Quantum free energy of a Mexican hat at T = 1/3

With ħ and Boltzmann's constant 1, H = (p_x² + p_y²)/2 + V on the whole plane, and V = −3x² − 3y² + (x² + y²)². Bound F = −T ln Z, where Z = tr e^(−H/T).

Bounds are rounded outwards (lower ones down, upper ones up), and the gaps between them come from the printed numbers, unless stated otherwise.

Expanded, V = x⁴ + 2x²y² + y⁴ − 3x² − 3y².

Take a Gaussian state centred at 0 with covariances [4/9, 0; 0, 4/9] in position and [5/8, 0; 0, 5/8] in momentum. By Wick, ⟨x⁴⟩ = 16/27, ⟨x²y²⟩ = 16/81, ⟨y⁴⟩ = 16/27, ⟨x²⟩ = 4/9 and ⟨y²⟩ = 4/9, so ⟨H⟩ = 5/8 + 16/27 + 32/81 + 16/27 − 4/3 − 4/3 = −299/648. The covariances' product has eigenvalues (n + ½)² = 5/18, 5/18, and those Bose occupations give the entropy S = Σ[(n + 1)ln(n + 1) − n ln n] ≈ 0.2501. Any state has ⟨H⟩ − TS ≥ F (Gibbs–Bogoliubov), so F ≤ −0.5447.

Oscillator states |n,m⟩ of frequencies 6/5 and 6/5 have ⟨H⟩ = (25/24)n² + (25/18)nm + (25/24)m² − (59/360)n − (59/360)m − 23/45, whose lowest values are −0.511, 0.367, 0.367, 2.633, 3.328, 3.328. By Peierls's inequality their Boltzmann factors sum to at most Z, so all those with n, m ≤ 17 together give F ≤ −0.5558.

From below, V = (1/4)x² + (1/4)y² − 169/64 + P with P = (x² + y² − 13/8)² ≥ 0. Dropping P lowers every level, and leaves a harmonic well with floor −169/64 and ω² = 1/2, 1/2. The floor plus Σ T ln(2 sinh(ω/2T)), about −2.64063 + 0.31099 + 0.31099, gives F ≥ −2.0187.

Golden–Thompson, tr e^(A+B) ≤ tr e^A e^B, puts F above its classical value: Z ≤ (T/2π) ∫e^(−V/T). The first factor is 0.05305, and interval arithmetic puts the integral at most 2746, so F ≥ −1.6605.

Jensen's inequality for paths about their centroid (Feynman–Hibbs) smears V with variance 1/(12T) = 1/4 into x⁴ + 2x²y² + y⁴ − x² − y² − 1. The same formula then bounds Z from below, with an integral of at least 121.6, so F ≤ −0.6214.

Another split, picked for its gap in a larger basis, is V = 3x² + 3y² − 9 + P with P = (x² + y² − 3)². Now keep P, and let Π project on the harmonic well's states of few quanta. The levels of ΠHΠ bound F from above. Replacing P by the smaller PΠ(ΠPΠ)⁻¹ΠP (Bazley–Fox) bounds it from below, and changes only finitely many harmonic levels, so the rest sum exactly. Gaps are relative to the estimated mean energy above V's minimum, Δ ≈ 1.55.
quanta | states | F ≥ | F ≤ | gap/Δ | time
1 | 3 | −2.444 | 0.254 | 174% | <0.01 s
2 | 6 | −1.190 | −0.714 | 31% | <0.01 s
4 | 15 | −0.912 | −0.885 | 1.7% | <0.01 s
6 | 28 | −0.9065 | −0.8968 | 0.63% | <0.01 s
8 | 45 | −0.9046 | −0.9035 | 0.071% | 0.01 s
12 | 91 | −0.904342 | −0.904287 | 0.0035% | 0.04 s
16 | 153 | −0.9043304 | −0.9043284 | 0.00013% | 0.08 s
22 | 276 | −0.9043302 | −0.9043300 | 1.3×10⁻⁵% | 0.2 s
With 15 states the first levels lie in [−0.85, −0.82], [−0.10, −0.04], [−0.10, −0.04], [1.17, 1.22], [1.17, 1.22], [2.27, 2.34]. With the first split, 45 states would leave an unrounded gap of 13% of Δ. That split's harmonic bound beats the first row's lower bound.

These are the bounds on F over a range of temperatures, with each simple method's parameters chosen anew.
T | harmonic: F ≥ | classical: F ≥ | 276 states | Gaussian: F ≤ | Peierls: F ≤ | Hibbs: F ≤
2/3 | −2.400 | −1.761 | [−1.217, −1.216] | −0.748 | −0.843 | −1.110
1/3 | −2.019 | −1.661 | [−0.905, −0.904] | −0.544 | −0.555 | −0.621
1/6 | −1.936 | −1.782 | [−0.845, −0.844] | −0.523 | −0.524 | −0.252
1/12 | −1.928 | −1.930 | [−0.841, −0.840] | −0.523 | −0.523 | 2.607